Three-index inequalities that P, Q and G leave violated

Example 1: CoCN (singlet), in the valence orbitals of 6-31G

CoCN. Its nuclei are fixed at these points, in Å:
Co 0 0 −0.812
C 0 0 1.058
N 0 0 2.228
We keep 18 electrons in 14 localized RHF/6-31G valence orbitals, freeze 22 core electrons and leave out everything beyond the span of the intrinsic atomic orbitals (built on a minimal ANO-RCC basis, with no 4p shell on Co). Filled in Hartree–Fock: 1 = dxy(Co), 2 = dyz(Co), 3 = dxz(Co), 4 = sd(Co), 5 = σ(Co–C), 6 = σ(C–N), 7 = πx(C–N), 8 = πy(C–N), 9 = sp(N). Empty: 10 = dx²−y²(Co), 11 = σ*(Co–C), 12 = σ*(C–N), 13 = πx*(C–N), 14 = πy*(C–N).

H is the Hamiltonian in these orbitals, defined by its integrals rounded to doubles, and E₀ is its lowest singlet energy, in this finite basis and not the continuum. Energies are in millihartree, measured from the Hartree–Fock energy, rounded to −1473.28037 hartree. Hartree–Fock means the solution that our iterations reach, which need not be the lowest. Bounds are proved, rounding errors included, and other numbers are only computed. The bounds are rounded outwards, and the windows between them come from the printed numbers. A solve can stop short of its optimum, usually by under 0.1 millihartree, so two solves of the same program can differ slightly.

A lower bound L comes from a semidefinite program that writes H − L as a sum of squares, plus terms that vanish at this electron number and spin. The P, Q and G conditions supply the squares O†O in which O is a sum of terms a_p a_q (P), of terms a†_p a†_q (Q), or of terms a†_p a_q and a constant (G). The T2′ condition supplies (C + u)†(C + u) + (C + v)(C + v)†, whose three-body parts cancel. Here C is a sum of cubic terms a†_p a_q a_r, and u and v are sums of single annihilators. The T1 condition supplies C†C + CC† with C a sum of terms a_p a_q a_r. For a singlet, T1 and T2′ each split by the spin of C, into a doublet and a quartet part. The quartet part of T2′ has no u or v, so it is plain T2. The dual program minimizes the energy over one- and two-electron density matrices that give the vanishing terms a zero mean and no allowed square a negative one. No real state need have these relaxed density matrices. A square's mean is a quadratic form in its coefficients, so each condition says that this form's matrix has no negative eigenvalue. To write it, we normal-order the terms with respect to Hartree–Fock, and count distinct products of spin-orbital operators as orthonormal.

An upper bound comes from a trial state, for which we try two or more choices of orbitals and starting point, suggested by a rough solve with the whole T2′ doublet, and keep the most promising. Apart from the bound, we compute the state's second-order perturbation correction, from a random sample of its terms if there are too many to sum.

A selected-CI trial state of about 500,000 determinants in localized orbitals gives E₀ ≤ −191.9, and second-order perturbation theory would lower its energy by less than 0.01. P, Q and G give E₀ ≥ −276.6, so the window between the bounds is 84.7 wide.

We show by hand that no state has the relaxed density matrices of P, Q and G. Any C that is cubic in creators and annihilators has {C†, C} = C†C + CC† ≥ 0, and this anticommutator is at most a two-electron operator. To find short C that violate it, we take the terms that weigh most in the lowest eigenvectors of the T1 and T2 matrices, up to 900 for each spin and symmetry, and run a beam search over sums of up to four of them. Here are a few, picked for both violation and variety, with their coefficients rounded to integers. Spin orbitals are written as an orbital's number and a spin, n is a†a, and means are in thousandths. Everything is real, so ⟨{B†, A}⟩ = ⟨{A†, B}⟩.

Inequality 1 is of type T2, on 4 = sd(Co), 11 = σ*(Co–C) and 14 = πy*(C–N).
Let C = a†14↑ a11↑ a4↑.
{C†, C} = n14↑ + n4↑ n11↑ − n4↑ n14↑ − n11↑ n14↑
operator | trial state | relaxed
n14↑ | 37.9 | 57.8
n4↑ n11↑ | 15.7 | 6.8
n4↑ n14↑ | 35.7 | 48.6
n11↑ n14↑ | 2.8 | 33.7
At the relaxed density matrices:
⟨{C†, C}⟩ = 57.8 + 6.8 − 48.6 − 33.7 = −17.7
That is negative, where the trial state gives 15.1. Imposing T2′ on this triple of orbitals, with every choice of spins and any u and v, raises the lower bound by 0.33.

Inequality 2 is of type T1, on 4 = sd(Co), 8 = πy(C–N) and 11 = σ*(Co–C).
Let A = a11↑ a4↑ a8↓ and B = a8↑ a4↑ a11↓.
{A†, A} = 1 − n4↑ − n11↑ − n8↓ + n4↑ n11↑ + n4↑ n8↓ + n8↓ n11↑
{B†, B} = 1 − n4↑ − n8↑ − n11↓ + n4↑ n8↑ + n4↑ n11↓ + n8↑ n11↓
{A†, B} = a†11↑ a†8↓ a11↓ a8↑
operator | trial state | relaxed
n4↑ | 951.9 | 801.4
n11↑ | 55.2 | 140.1
n8↓ | 962.7 | 932.1
n4↑ n11↑ | 15.7 | 6.8
n4↑ n8↓ | 916.6 | 752.0
n8↓ n11↑ | 52.1 | 104.6
a†11↑ a†8↓ a11↓ a8↑ | −0.3 | −11.9
n8↑ | 962.7 | 932.1
n11↓ | 55.2 | 140.1
n4↑ n8↑ | 916.4 | 753.5
n4↑ n11↓ | 17.7 | 21.5
n8↑ n11↓ | 52.1 | 104.6
At the relaxed density matrices:
⟨{A†, A}⟩ = 1000 − 801.4 − 140.1 − 932.1 + 6.8 + 752.0 + 104.6 = −10.2
⟨{B†, B}⟩ = 1000 − 801.4 − 932.1 − 140.1 + 753.5 + 21.5 + 104.6 = 6.0
⟨{A†, B}⟩ = −11.9
Take C = 2A + B. Then ⟨{C†, C}⟩ = −4·10.2 + 6.0 − 4·11.9 = −82.4.
That is negative, where the trial state gives 73.6. Imposing T1 on these triples of orbitals, with every choice of spins, raises the lower bound by 0.16.

Inequality 3 is of type T1, on 3 = dxz(Co), 4 = sd(Co), 5 = σ(Co–C), 11 = σ*(Co–C) and 13 = πx*(C–N).
Let A = a11↑ a4↑ a3↑ and B = a13↑ a5↑ a4↑.
{A†, A} = 1 − n3↑ − n4↑ − n11↑ + n3↑ n4↑ + n3↑ n11↑ + n4↑ n11↑
{B†, B} = 1 − n4↑ − n5↑ − n13↑ + n4↑ n5↑ + n4↑ n13↑ + n5↑ n13↑
{A†, B} = −a†3↑ a†11↑ a13↑ a5↑
operator | trial state | relaxed
n3↑ | 774.1 | 883.7
n4↑ | 951.9 | 801.4
n11↑ | 55.2 | 140.1
n3↑ n4↑ | 734.7 | 693.1
n3↑ n11↑ | 43.0 | 111.5
n4↑ n11↑ | 15.7 | 6.8
a†3↑ a†11↑ a13↑ a5↑ | 1.1 | 10.6
n5↑ | 989.1 | 967.4
n13↑ | 37.9 | 57.8
n4↑ n5↑ | 941.3 | 781.8
n4↑ n13↑ | 35.8 | 48.6
n5↑ n13↑ | 35.4 | 39.1
At the relaxed density matrices:
⟨{A†, A}⟩ = 1000 − 883.7 − 801.4 − 140.1 + 693.1 + 111.5 + 6.8 = −13.8
⟨{B†, B}⟩ = 1000 − 801.4 − 967.4 − 57.8 + 781.8 + 48.6 + 39.1 = 42.9
⟨{A†, B}⟩ = −10.6
Take C = 3A + B. Then ⟨{C†, C}⟩ = −9·13.8 + 42.9 − 6·10.6 = −144.9.
That is negative, where the trial state gives 136.8. Imposing T1 on these triples of orbitals, with every choice of spins, raises the lower bound by 0.20.

Inequality 4 is of type T2, on 1 = dxy(Co), 4 = sd(Co) and 11 = σ*(Co–C).
Let A = a†1↓ a11↑ a4↑, B = a†11↓ a11↑ a1↑ and D = a†4↓ a11↑ a1↑.
{A†, A} = n1↓ + n4↑ n11↑ − n1↓ n4↑ − n1↓ n11↑
{B†, B} = n11↓ + n1↑ n11↑ − n1↑ n11↓ − n11↑ n11↓
{D†, D} = n4↓ + n1↑ n11↑ − n1↑ n4↓ − n4↓ n11↑
{A†, B} = −a†4↑ a†11↓ a1↓ a1↑
{A†, D} = −a†4↑ a†4↓ a1↓ a1↑
{B†, D} = a†4↓ a11↓ − n1↑ a†4↓ a11↓ − n11↑ a†4↓ a11↓
operator | trial state | relaxed
n1↓ | 769.8 | 727.8
n4↑ n11↑ | 15.7 | 6.8
n1↓ n4↑ | 730.6 | 593.1
n1↓ n11↑ | 42.6 | 133.2
a†4↑ a†11↓ a1↓ a1↑ | −2.8 | 19.8
a†4↑ a†4↓ a1↓ a1↑ | 0.4 | −84.5
n11↓ | 55.2 | 140.1
n1↑ n11↑ | 40.5 | 104.9
n1↑ n11↓ | 42.6 | 133.2
n11↑ n11↓ | 42.2 | 100.2
a†4↓ a11↓ | 13.2 | 62.3
n1↑ a†4↓ a11↓ | 16.0 | 53.6
n11↑ a†4↓ a11↓ | −6.1 | −35.6
n4↓ | 951.9 | 801.4
n1↑ n4↓ | 730.6 | 593.1
n4↓ n11↑ | 17.7 | 21.5
At the relaxed density matrices:
⟨{A†, A}⟩ = 727.8 + 6.8 − 593.1 − 133.2 = 8.3
⟨{B†, B}⟩ = 140.1 + 104.9 − 133.2 − 100.2 = 11.6
⟨{D†, D}⟩ = 801.4 + 104.9 − 593.1 − 21.5 = 291.7
⟨{A†, B}⟩ = −19.8
⟨{A†, D}⟩ = 84.5
⟨{B†, D}⟩ = 62.3 − 53.6 + 35.6 = 44.3
Take C = 3A + 2B − D. Then ⟨{C†, C}⟩ = 9·8.3 + 4·11.6 + 291.7 − 12·19.8 − 6·84.5 − 4·44.3 = −509.0.
That is negative, where the trial state gives 421.2. Imposing T2′ on these triples of orbitals, with every choice of spins and any u and v, raises the lower bound by 0.42.

Inequality 5 is of type T2, on 4 = sd(Co), 5 = σ(Co–C), 11 = σ*(Co–C) and 13 = πx*(C–N).
Let A = a†13↑ a11↑ a4↑, B = a†13↓ a4↓ a11↑, D = a†13↓ a11↓ a11↑ and F = a†13↑ a11↑ a5↑.
{A†, A} = n13↑ + n4↑ n11↑ − n4↑ n13↑ − n11↑ n13↑
{B†, B} = n13↓ + n4↓ n11↑ − n11↑ n13↓ − n4↓ n13↓
{D†, D} = n13↓ + n11↑ n11↓ − n11↑ n13↓ − n11↓ n13↓
{F†, F} = n13↑ + n5↑ n11↑ − n5↑ n13↑ − n11↑ n13↑
{A†, B} = −a†4↑ a†13↓ a4↓ a13↑
{A†, D} = −a†4↑ a†13↓ a11↓ a13↑
{A†, F} = n11↑ a†4↑ a5↑ − n13↑ a†4↑ a5↑
{B†, D} = n11↑ a†4↓ a11↓ − n13↓ a†4↓ a11↓
{B†, F} = −a†13↑ a†4↓ a13↓ a5↑
{D†, F} = −a†13↑ a†11↓ a13↓ a5↑
operator | trial state | relaxed
n13↑ | 37.92 | 57.80
n4↑ n11↑ | 15.70 | 6.81
n4↑ n13↑ | 35.78 | 48.65
n11↑ n13↑ | 2.83 | 33.72
a†4↑ a†13↓ a4↓ a13↑ | 0.03 | −4.30
a†4↑ a†13↓ a11↓ a13↑ | −0.14 | −5.73
n11↑ a†4↑ a5↑ | 5.57 | 11.92
n13↑ a†4↑ a5↑ | 0.38 | −0.18
n13↓ | 37.92 | 57.80
n4↓ n11↑ | 17.67 | 21.48
n11↑ n13↓ | 4.02 | 31.73
n4↓ n13↓ | 35.78 | 48.65
n11↑ a†4↓ a11↓ | −6.14 | −35.62
n13↓ a†4↓ a11↓ | 0.31 | −1.03
a†13↑ a†4↓ a13↓ a5↑ | −0.08 | 0.04
n11↑ n11↓ | 42.21 | 100.18
n11↓ n13↓ | 2.83 | 33.72
a†13↑ a†11↓ a13↓ a5↑ | 0.16 | 2.77
n5↑ n11↑ | 48.20 | 109.87
n5↑ n13↑ | 35.35 | 39.10
At the relaxed density matrices:
⟨{A†, A}⟩ = 57.80 + 6.81 − 48.65 − 33.72 = −17.76
⟨{B†, B}⟩ = 57.80 + 21.48 − 31.73 − 48.65 = −1.10
⟨{D†, D}⟩ = 57.80 + 100.18 − 31.73 − 33.72 = 92.53
⟨{F†, F}⟩ = 57.80 + 109.87 − 39.10 − 33.72 = 94.85
⟨{A†, B}⟩ = 4.30
⟨{A†, D}⟩ = 5.73
⟨{A†, F}⟩ = 11.92 + 0.18 = 12.10
⟨{B†, D}⟩ = −35.62 + 1.03 = −34.59
⟨{B†, F}⟩ = −0.04
⟨{D†, F}⟩ = −2.77
Take C = 5A − 3B − D − F. Then ⟨{C†, C}⟩ = −25·17.76 − 9·1.10 + 92.53 + 94.85 − 30·4.30 − 10·5.73 − 10·12.10 − 6·34.59 − 6·0.04 − 2·2.77 = −787.14.
That is negative, where the trial state gives 547.64. Imposing T2′ on these triples of orbitals, with every choice of spins and any u and v, raises the lower bound by 0.43.

Now we try longer operators. For each condition below we find the lowest eigenvector of its whole matrix at the relaxed density matrices of P, Q and G. We rank its cubic terms by their squared coefficient times their diagonal element's height above that eigenvalue. We take the highest, with every choice of spins on the same orbitals, and impose the condition on those alone, with any u and v for T2′. The eigenvalues are those of that smaller matrix, in thousandths. A negative eigenvalue is a violation, and any above −0.05 is shown as 0.

T2′ doublet:
cubic terms | lowest eigenvalue | fifth | E₀ ≥ | gain
15 | −70.6 | 0 | −274.4 | 2.2
36 | −100.3 | 0 | −269.0 | 7.6
137 | −123.1 | −20.5 | −257.3 | 19.3
406 | −128.7 | −34.9 | −237.3 | 39.3
1153 | −129.2 | −46.5 | −219.4 | 57.2
2744 (all) | −129.2 | −81.3 | −210.2 | 66.4

Example 2: [NC···CH₃···H]⁻ with C1 1.93 Å from C5 and 1.48 Å from H7 (singlet), in the valence orbitals of 6-31G

The definitions and methods carry over from above, with every symbol now referring to this example.

The reacting complex [NC···CH₃···H]⁻, with C1 1.93 Å from C5 and 1.48 Å from H7, in a straight line. Its nuclei are fixed at these points, in Å:
C1 0 1.373 0
H2 −0.54 1.373 −0.935
H3 1.08 1.373 0
H4 −0.54 1.373 0.935
C5 0 −0.557 0
N 0 −1.695 0
H7 0 2.853 0
We keep 18 electrons in 16 localized RHF/6-31G valence orbitals, freeze 6 core electrons and leave out everything beyond the span of the intrinsic atomic orbitals (built on a minimal ANO-RCC basis). Filled in Hartree–Fock: 1 = σ(C1–H2), 2 = σ(C1–H3), 3 = σ(C1–H4), 4 = σ(C1–H7), 5 = sp(C5), 6 = σ(C5–N), 7 = πx(C5–N), 8 = πz(C5–N), 9 = sp(N). Empty: 10 = σ*(C1–H2), 11 = σ*(C1–H3), 12 = σ*(C1–H4), 13 = σ*(C5–C1–H7), 14 = σ*(C5–N), 15 = πx*(C5–N), 16 = πz*(C5–N).

Energies are in millihartree, measured from the Hartree–Fock energy, rounded to −132.28484 hartree.

A selected-CI trial state of about 1 million determinants in localized orbitals gives E₀ ≤ −210.0, and second-order perturbation theory would lower its energy by 0.02. P, Q and G give E₀ ≥ −259.3, so the window between the bounds is 49.3 wide.

Inequality 1 is of type T1, on 5 = sp(C5), 13 = σ*(C5–C1–H7) and 15 = πx*(C5–N).
Let C = a15↑ a13↑ a5↑.
{C†, C} = 1 − n5↑ − n13↑ − n15↑ + n5↑ n13↑ + n5↑ n15↑ + n13↑ n15↑
operator | trial state | relaxed
n5↑ | 988.96 | 976.72
n13↑ | 23.94 | 33.09
n15↑ | 31.75 | 43.02
n5↑ n13↑ | 19.72 | 13.55
n5↑ n15↑ | 28.27 | 27.14
n13↑ n15↑ | 0.90 | 10.81
At the relaxed density matrices:
⟨{C†, C}⟩ = 1000 − 976.72 − 33.09 − 43.02 + 13.55 + 27.14 + 10.81 = −1.33
That is negative, where the trial state gives 4.24. Imposing T1 on this triple of orbitals, with every choice of spins, raises the lower bound by less than 0.01.

Inequality 2 is of type T1, on 5 = sp(C5), 7 = πx(C5–N), 13 = σ*(C5–C1–H7) and 15 = πx*(C5–N).
Let A = a13↑ a5↑ a15↓ and B = a7↑ a5↑ a5↓.
{A†, A} = 1 − n5↑ − n13↑ − n15↓ + n5↑ n13↑ + n5↑ n15↓ + n13↑ n15↓
{B†, B} = 1 − n5↑ − n7↑ − n5↓ + n5↑ n7↑ + n5↑ n5↓ + n5↓ n7↑
{A†, B} = a†13↑ a†15↓ a5↓ a7↑
operator | trial state | relaxed
n5↑ | 988.96 | 976.72
n13↑ | 23.94 | 33.09
n15↓ | 31.75 | 43.02
n5↑ n13↑ | 19.72 | 13.55
n5↑ n15↓ | 28.51 | 27.20
n13↑ n15↓ | 1.68 | 11.23
a†13↑ a†15↓ a5↓ a7↑ | −16.80 | −39.16
n7↑ | 972.14 | 965.72
n5↓ | 988.96 | 976.72
n5↑ n7↑ | 961.68 | 952.38
n5↑ n5↓ | 984.03 | 972.61
n5↓ n7↑ | 962.27 | 952.04
At the relaxed density matrices:
⟨{A†, A}⟩ = 1000 − 976.72 − 33.09 − 43.02 + 13.55 + 27.20 + 11.23 = −0.85
⟨{B†, B}⟩ = 1000 − 976.72 − 965.72 − 976.72 + 952.38 + 972.61 + 952.04 = 957.87
⟨{A†, B}⟩ = −39.16
Take C = 20A + B. Then ⟨{C†, C}⟩ = −400·0.85 + 957.87 − 40·39.16 = −948.53.
That is negative, where the trial state gives 2389.92. Imposing T1 on these triples of orbitals, with every choice of spins, raises the lower bound by 0.02.

Inequality 3 is of type T2, on 5 = sp(C5), 8 = πz(C5–N), 13 = σ*(C5–C1–H7) and 16 = πz*(C5–N).
Let A = a†8↑ a13↑ a5↑, B = a†5↓ a8↓ a13↑ and D = a†16↓ a5↓ a5↑.
{A†, A} = n8↑ − n5↑ n8↑ + n5↑ n13↑ − n8↑ n13↑
{B†, B} = n5↓ − n5↓ n13↑ + n8↓ n13↑ − n5↓ n8↓
{D†, D} = n16↓ + n5↑ n5↓ − n5↑ n16↓ − n5↓ n16↓
{A†, B} = −a†5↑ a†5↓ a8↓ a8↑
{A†, D} = a†13↑ a†16↓ a5↓ a8↑
{B†, D} = 0
operator | trial state | relaxed
n8↑ | 972.14 | 965.72
n5↑ n8↑ | 961.68 | 952.38
n5↑ n13↑ | 19.72 | 13.55
n8↑ n13↑ | 22.87 | 27.48
a†5↑ a†5↓ a8↓ a8↑ | 5.73 | 7.48
a†13↑ a†16↓ a5↓ a8↑ | −16.80 | −39.16
n5↓ | 988.96 | 976.72
n5↓ n13↑ | 20.92 | 16.13
n8↓ n13↑ | 22.74 | 28.10
n5↓ n8↓ | 961.68 | 952.38
n16↓ | 31.75 | 43.02
n5↑ n5↓ | 984.03 | 972.61
n5↑ n16↓ | 28.51 | 27.20
n5↓ n16↓ | 28.27 | 27.14
At the relaxed density matrices:
⟨{A†, A}⟩ = 965.72 − 952.38 + 13.55 − 27.48 = −0.59
⟨{B†, B}⟩ = 976.72 − 16.13 + 28.10 − 952.38 = 36.31
⟨{D†, D}⟩ = 43.02 + 972.61 − 27.20 − 27.14 = 961.29
⟨{A†, B}⟩ = −7.48
⟨{A†, D}⟩ = −39.16
Take C = 20A + 4B + D. Then ⟨{C†, C}⟩ = −400·0.59 + 16·36.31 + 961.29 − 160·7.48 − 40·39.16 = −1456.95.
That is negative, where the trial state gives 2759.80. Imposing T2′ on these triples of orbitals, with every choice of spins and any u and v, raises the lower bound by 0.10.

Inequality 4 is of type T2, on 5 = sp(C5), 8 = πz(C5–N), 13 = σ*(C5–C1–H7), 14 = σ*(C5–N) and 16 = πz*(C5–N).
Let A = a†8↓ a13↑ a5↑, B = a†5↓ a13↑ a8↑ and D = a†16↓ a14↑ a13↑.
{A†, A} = n8↓ + n5↑ n13↑ − n5↑ n8↓ − n8↓ n13↑
{B†, B} = n5↓ + n8↑ n13↑ − n5↓ n8↑ − n5↓ n13↑
{D†, D} = n16↓ + n13↑ n14↑ − n13↑ n16↓ − n14↑ n16↓
{A†, B} = −a†5↑ a†5↓ a8↓ a8↑
{A†, D} = a†5↑ a†16↓ a8↓ a14↑
{B†, D} = a†8↑ a†16↓ a5↓ a14↑
operator | trial state | relaxed
n8↓ | 972.14 | 965.72
n5↑ n13↑ | 19.72 | 13.55
n5↑ n8↓ | 962.27 | 952.04
n8↓ n13↑ | 22.74 | 28.10
a†5↑ a†5↓ a8↓ a8↑ | 5.73 | 7.48
a†5↑ a†16↓ a8↓ a14↑ | −3.96 | −6.23
n5↓ | 988.96 | 976.72
n8↑ n13↑ | 22.87 | 27.48
n5↓ n8↑ | 962.27 | 952.04
n5↓ n13↑ | 20.92 | 16.13
a†8↑ a†16↓ a5↓ a14↑ | 0.59 | 1.63
n16↓ | 31.75 | 43.02
n13↑ n14↑ | 0.38 | 4.43
n13↑ n16↓ | 1.68 | 11.23
n14↑ n16↓ | 2.37 | 5.00
At the relaxed density matrices:
⟨{A†, A}⟩ = 965.72 + 13.55 − 952.04 − 28.10 = −0.87
⟨{B†, B}⟩ = 976.72 + 27.48 − 952.04 − 16.13 = 36.03
⟨{D†, D}⟩ = 43.02 + 4.43 − 11.23 − 5.00 = 31.22
⟨{A†, B}⟩ = −7.48
⟨{A†, D}⟩ = −6.23
⟨{B†, D}⟩ = 1.63
Take C = 4A + B + D. Then ⟨{C†, C}⟩ = −16·0.87 + 36.03 + 31.22 − 8·7.48 − 8·6.23 + 2·1.63 = −53.09.
That is negative, where the trial state gives 89.98. Imposing T2′ on these triples of orbitals, with every choice of spins and any u and v, raises the lower bound by 0.04.

Inequality 5 is of type T1, on 5 = sp(C5), 8 = πz(C5–N), 13 = σ*(C5–C1–H7), 14 = σ*(C5–N) and 16 = πz*(C5–N).
Let A = a13↑ a5↑ a16↓, B = a16↑ a8↑ a16↓, D = a14↑ a13↑ a8↓ and F = a8↑ a5↑ a5↓.
{A†, A} = 1 − n5↑ − n13↑ − n16↓ + n5↑ n13↑ + n5↑ n16↓ + n13↑ n16↓
{B†, B} = 1 − n8↑ − n16↑ − n16↓ + n8↑ n16↑ + n8↑ n16↓ + n16↑ n16↓
{D†, D} = 1 − n13↑ − n14↑ − n8↓ + n13↑ n14↑ + n8↓ n13↑ + n8↓ n14↑
{F†, F} = 1 − n5↑ − n8↑ − n5↓ + n5↑ n8↑ + n5↑ n5↓ + n5↓ n8↑
{A†, B} = a†5↑ a†13↑ a16↑ a8↑
{A†, D} = −a†5↑ a†16↓ a8↓ a14↑
{A†, F} = a†13↑ a†16↓ a5↓ a8↑
{B†, D} = 0
{B†, F} = −a†16↑ a†16↓ a5↓ a5↑
{D†, F} = 0
operator | trial state | relaxed
n5↑ | 988.96 | 976.72
n13↑ | 23.94 | 33.09
n16↓ | 31.75 | 43.02
n5↑ n13↑ | 19.72 | 13.55
n5↑ n16↓ | 28.51 | 27.20
n13↑ n16↓ | 1.68 | 11.23
a†5↑ a†13↑ a16↑ a8↑ | −0.86 | −1.46
a†5↑ a†16↓ a8↓ a14↑ | −3.96 | −6.23
a†13↑ a†16↓ a5↓ a8↑ | −16.80 | −39.16
n8↑ | 972.14 | 965.72
n16↑ | 31.75 | 43.02
n8↑ n16↑ | 5.61 | 9.79
n8↑ n16↓ | 15.63 | 18.28
n16↑ n16↓ | 18.52 | 28.10
a†16↑ a†16↓ a5↓ a5↑ | −42.92 | −74.77
n14↑ | 8.58 | 9.95
n8↓ | 972.14 | 965.72
n13↑ n14↑ | 0.38 | 4.43
n8↓ n13↑ | 22.74 | 28.10
n8↓ n14↑ | 6.44 | 6.89
n5↓ | 988.96 | 976.72
n5↑ n8↑ | 961.68 | 952.38
n5↑ n5↓ | 984.03 | 972.61
n5↓ n8↑ | 962.27 | 952.04
At the relaxed density matrices:
⟨{A†, A}⟩ = 1000 − 976.72 − 33.09 − 43.02 + 13.55 + 27.20 + 11.23 = −0.85
⟨{B†, B}⟩ = 1000 − 965.72 − 43.02 − 43.02 + 9.79 + 18.28 + 28.10 = 4.41
⟨{D†, D}⟩ = 1000 − 33.09 − 9.95 − 965.72 + 4.43 + 28.10 + 6.89 = 30.66
⟨{F†, F}⟩ = 1000 − 976.72 − 965.72 − 976.72 + 952.38 + 972.61 + 952.04 = 957.87
⟨{A†, B}⟩ = −1.46
⟨{A†, D}⟩ = 6.23
⟨{A†, F}⟩ = −39.16
⟨{B†, F}⟩ = 74.77
Take C = 10A − 5B − 2D + F. Then ⟨{C†, C}⟩ = −100·0.85 + 25·4.41 + 4·30.66 + 957.87 + 100·1.46 − 40·6.23 − 20·39.16 − 10·74.77 = −528.34.
That is negative, where the trial state gives 848.92. Imposing T1 on these triples of orbitals, with every choice of spins, raises the lower bound by 0.15.

Now we try longer operators.

T1 quartet:
cubic terms | lowest eigenvalue | fifth | E₀ ≥ | gain
10 | −5.5 | 0 | −259.0 | 0.3
30 | −6.4 | 0 | −258.9 | 0.4
100 | −6.8 | −1.6 | −258.6 | 0.7
560 (all) | −6.8 | −4.1 | −253.3 | 6.0

T2′ doublet:
cubic terms | lowest eigenvalue | fifth | E₀ ≥ | gain
17 | −5.5 | 0 | −259.0 | 0.3
45 | −12.8 | 0 | −258.0 | 1.3
149 | −23.7 | −7.2 | −251.1 | 8.2
443 | −31.0 | −12.6 | −240.8 | 18.5
1400 | −34.6 | −19.1 | −225.6 | 33.7
4096 (all) | −35.3 | −26.8 | −211.9 | 47.4